Ground-state bootstrap of two coupled Kerr oscillators with one-photon driving

Bosonic modes a and b have, with no cut-off on the number of quanta,
  H = a†²a² − 4a†a + b†²b² + 3(b† + b) − 0.5(a†²b + b†a²).
Bound its lowest eigenvalue E₀ on both sides.

Bounds, including derived ones, are rounded outwards (lower ones down, upper ones up). Widths and growth factors come from the printed numbers, and keep two significant digits.

Means are taken in a ground state, averaged over a → −a and complex conjugation, so they are real. The equations of motion are
  [a, H] = 2a†a² − a†b − 4a
  [b, H] = 2b†b² − 0.5a² + 3
Stationarity, ⟨[O, H]⟩ = 0, gives
  O = b: 2⟨b†b²⟩ − 0.5⟨a²⟩ + 3 = 0
  O = a²: 4⟨a†a³⟩ − 2⟨a†ab⟩ − 6⟨a²⟩ − ⟨b⟩ = 0
  O = b²: 4⟨b†b³⟩ − ⟨a²b⟩ + 2⟨b²⟩ + 6⟨b⟩ = 0
  O = b†a²: 4⟨a†b†a³⟩ − 2⟨b†²a²b⟩ + 0.5⟨a†²a²⟩ − 2⟨a†b†ab⟩ − 6⟨b†a²⟩ − 3⟨a²⟩ − ⟨b†b⟩ = 0
No operator lowers the ground energy, so ⟨O†[H, O]⟩ ≥ 0:
  O = a: −2⟨a†²a²⟩ + ⟨b†a²⟩ + 4⟨a†a⟩ ≥ 0
  O = a†: 2⟨a†²a²⟩ − ⟨b†a²⟩ − 4 ≥ 0
  O = b: −2⟨b†²b²⟩ + 0.5⟨b†a²⟩ − 3⟨b⟩ ≥ 0
  O = b†: 2⟨b†²b²⟩ − 0.5⟨b†a²⟩ + 4⟨b†b⟩ + 3⟨b⟩ ≥ 0
  O = a†a: 2⟨b†a²⟩ ≥ 0
  O = a†b: 2⟨a†²b†a²b⟩ − 2⟨a†b†²ab²⟩ + 0.5⟨a†b†a³⟩ − ⟨b†²a²b⟩ − 2⟨b†²b²⟩ + 0.5⟨b†a²⟩ − 3⟨a†ab⟩ − 4⟨b†b⟩ − 3⟨b⟩ ≥ 0

For a short certificate, H equals −15 + v†Gv, where the positive pivots of G's Gaussian elimination show that it is a sum of squares:
  v = (a², b†b, a†a, b, b†, 1), G = [0.26, 0, 0, −0.5, 0, 0; 0, 1, 0, −0.6, 0.6, −1.9; 0, 0, 0.74, 0, 0, −2.37; −0.5, −0.6, 0, 2.3, 0, 2.9; 0, 0.6, 0, 0, 0.5, −0.5; 0, −1.9, −2.37, 2.9, −0.5, 14.5], pivots ≈ 0.26, 1.0, 0.74, 0.98, 0.0075, 0.13
So E₀ ≥ −15.

By themselves, squares O†O with O above degree 2 add nothing, since their leading terms can't cancel. They count in the rows that impose both ⟨O†O⟩ ≥ 0 and ⟨O†[H, O]⟩ ≥ 0. The table has the least and greatest ⟨H⟩ that the constraints allow, for all O up to a degree, from exactly checked semidefinite duals. The width between them is relative to 1.44, the best upper bound's gain over the best coherent state, whose energy is about −11.967.

constraints | free moments | lower | upper | width | seconds
squares only | 21 | −13.81 | none | — | 0.04
both, degree 2 | 31 | −13.79 | −7.84 | 4.1 | 0.1
both, degree 3 | 69 | −13.51 | −12.61 | 0.63 | 0.6
both, degree 4 | 127 | −13.4108 | −13.379 | 0.022 | 5
both, degree 5 | 209 | −13.40247190 | −13.40173 | 5.2×10⁻⁴ | 46

A trial state with 30 oscillator states a mode gives E₀ ≤ −13.40247189. With constraints left out at degree 4, each bound's distance from the opposite end of the best interval, [−13.40247190, −13.40247189], grows by the factor in brackets:

restriction | lower | upper
O above degree 2 only annihilates | −13.58 (×21) | −9.01 (×190)
O above degree 2 has at most one creation operator | −13.482 (×9.5) | −11.98 (×61)
no O above degree 2 mixes modes | −13.461 (×7.0) | −12.75 (×28)
⟨O†[H, O]⟩ ≥ 0 only to degree 3, stationarity kept | −13.418 (×1.9) | −13.304 (×4.2)
⟨O†O⟩ only to degree 3 | −13.446 (×5.2) | −13.313 (×3.8)

With ⟨H⟩ at most the trial state's energy, the constraints bound other means, beside uncertified values.

mean of | certified at degree 4 | an optimum with squares only
a†a | [2.90, 3.05] | 3.00
b†b | [1.8199, 1.8227] | 1.83
a†²a² | [6.70, 7.30] | 6.70
a†² + a² | [−4.465, −4.423] | −4.25
a†b†ab | [5.07, 5.32] | 5.27

The best coherent state, rounded to a = 1.6i and b = −1.3, gives E₀ ≤ −11.958. The ratio ⟨a†²a²⟩/⟨a†a⟩² is in [0.72, 0.87], so the number distribution is narrower than Poisson's.